Sharing the kinetic energy among the terms of the potential −0.5/r^(3/2) + 0.25r^(3/2) + r⁶ in two dimensions

In the continuum in two dimensions, H = −∇² + V(r) (ħ = 1, mass ½), with V(r) = −0.5/r^(3/2) + 0.25r^(3/2) + r⁶. Bound the lowest level E for |m| = 1, |m| = 2 and |m| = 4 by splitting H into three one-term problems. Errors, in brackets, are relative to the kinetic energy.

Bounds are rounded outwards (lower ones down, upper ones up), and the scaled levels ε are rounded down. Errors come from the printed numbers.

Give each term a share x of T = −∇². The lowest level of a sum is at least the sum of the lowest levels, which by scaling are 0.0625ε/x³ for −0.5/r^(3/2), 0.25^(4/7) x^(3/7) ε for 0.25r^(3/2) and x^(3/4) ε for r⁶. Each ε is the level for coefficients of unit size. It depends on λ, where the centrifugal term is (λ² − ¼)/r². Validated node counts bound ε from below. The best shares make ⟨T⟩ equal in the pieces' own ground states. Next, λ²/r² can have its own shares y, so that a piece's kinetic part is proportional to x(−d²/dr² − 1/(4r²)) + yλ²/r², and its own λ is λ√(y/x). The best y make the pieces agree on ⟨1/r²⟩ too. Moments are uncertified, as is a piece's slack, which is its energy in the true state minus its lowest level. Errors are measured from the middle of the true level's interval.

For |m| = 1, λ = 1, and the true level has 5.6908 < E < 5.6909, ⟨T⟩ ≈ 4.95 and ⟨1/r²⟩ ≈ 2.33. With ε = −0.0178006, 3.49335 and 6.29849, equal shares give −0.030 + 0.988 + 2.763, or E ≥ 3.72 (40%), and ⟨T⟩ ≈ 0.270, 1.27 and 6.22. Shares 0.161, 0.0305 and 0.8085 give −0.267 + 0.355 + 5.370, or E ≥ 5.45 (4.9%), with ⟨T⟩ ≈ 4.97, 4.98 and 4.98, and ⟨1/r²⟩ ≈ 3.71, 2.56 and 2.18. With both kinds of share:
term | x | y | own λ | ε | level | ⟨1/r²⟩ | share of slack
−0.5/r^(3/2) | 0.025 | 0.252 | 3.1749 | −0.0000549655 | −0.2199 | 2.36 | 79%
0.25r^(3/2) | 0.026 | 0.0361 | 1.1783 | 3.76631 | 0.3569 | 2.35 | 14%
r⁶ | 0.949 | 0.7119 | 0.86612 | 5.75255 | 5.5311 | 2.35 | 7%
This sums to E ≥ 5.668 (0.46%), so y removes 91% of the error. The radial function r exp(−½(r/b)²) has ⟨H⟩ ≈ 2/b² − 0.453201/b^(3/2) + 0.40209b^(3/2) + 24b⁶. At b = 0.625 that is 5.120 − 0.917 + 0.199 + 1.431, so E ≤ 5.84 (3.0%). The radial function r exp(−½(r/b)^2.5) has ⟨H⟩ ≈ 2.9317/b² − 0.559587/b^(3/2) + 0.308277b^(3/2) + 6.71505b⁶. At b = 0.769 that is 4.9575 − 0.8298 + 0.2079 + 1.3887, so E ≤ 5.725 (0.69%).

For |m| = 2, λ = 2, and the true level has 10.52252 < E < 10.52253, ⟨T⟩ ≈ 8.28 and ⟨1/r²⟩ ≈ 1.27. With ε = −0.000628446, 4.98674 and 10.8219, equal shares give −0.001 + 1.410 + 4.747, or E ≥ 6.15 (53%), and ⟨T⟩ ≈ 0.00954, 1.81 and 10.7. Shares 0.0614, 0.0233 and 0.9153 give −0.170 + 0.451 + 10.127, or E ≥ 10.40 (1.5%), with ⟨T⟩ ≈ 8.29, 8.29 and 8.30, and ⟨1/r²⟩ ≈ 1.77, 1.41 and 1.25. With both kinds of share:
term | x | y | own λ | ε | level | ⟨1/r²⟩
−0.5/r^(3/2) | 0.0063 | 0.0812 | 7.1802 | −0.000000577563 | −0.14436 | 1.27
0.25r^(3/2) | 0.016 | 0.0285 | 2.6693 | 5.94492 | 0.45756 | 1.27
r⁶ | 0.9777 | 0.8903 | 1.9085 | 10.3773 | 10.20325 | 1.27
This sums to E ≥ 10.5164 (0.074%), so y removes 95% of the error. The radial function r² exp(−½(r/b)^2.6) has ⟨H⟩ ≈ 5.00058/b² − 0.390243/b^(3/2) + 0.384514b^(3/2) + 11.6675b⁶. At b = 0.776 that is 8.3042 − 0.5709 + 0.2628 + 2.5477, so E ≤ 10.544 (0.26%).

For |m| = 4, λ = 4, and the true level has 21.83879 < E < 21.83880, ⟨T⟩ ≈ 16.6 and ⟨1/r²⟩ ≈ 0.777. With ε = −0.0000155487, 7.78024 and 21.9019, equal shares give −0.00003 + 2.20 + 9.61, or E ≥ 11.8 (60%), and ⟨T⟩ ≈ 0.000236, 2.83 and 21.6. Shares 0.0205, 0.0151 and 0.9644 give −0.1128 + 0.5841 + 21.3145, or E ≥ 21.785 (0.32%), with ⟨T⟩ ≈ 16.5, 16.6 and 16.6, and ⟨1/r²⟩ ≈ 0.949, 0.839 and 0.775. With both kinds of share:
term | x | y | own λ | ε | level | ⟨1/r²⟩
−0.5/r^(3/2) | 0.0017 | 0.024 | 15.029 | −0.00000000796199 | −0.10129 | 0.773
0.25r^(3/2) | 0.0087 | 0.0175 | 5.6731 | 9.99085 | 0.59225 | 0.778
r⁶ | 0.9896 | 0.9585 | 3.9366 | 21.5139 | 21.34587 | 0.777
This sums to E ≥ 21.8368 (0.012%), so y removes 96% of the error. The radial function r⁴ exp(−½(r/b)^2.7) has ⟨H⟩ ≈ 9.87727/b² − 0.274876/b^(3/2) + 0.500595b^(3/2) + 25.2598b⁶. At b = 0.772 that is 16.5730 − 0.4052 + 0.3396 + 5.3473, so E ≤ 21.855 (0.098%).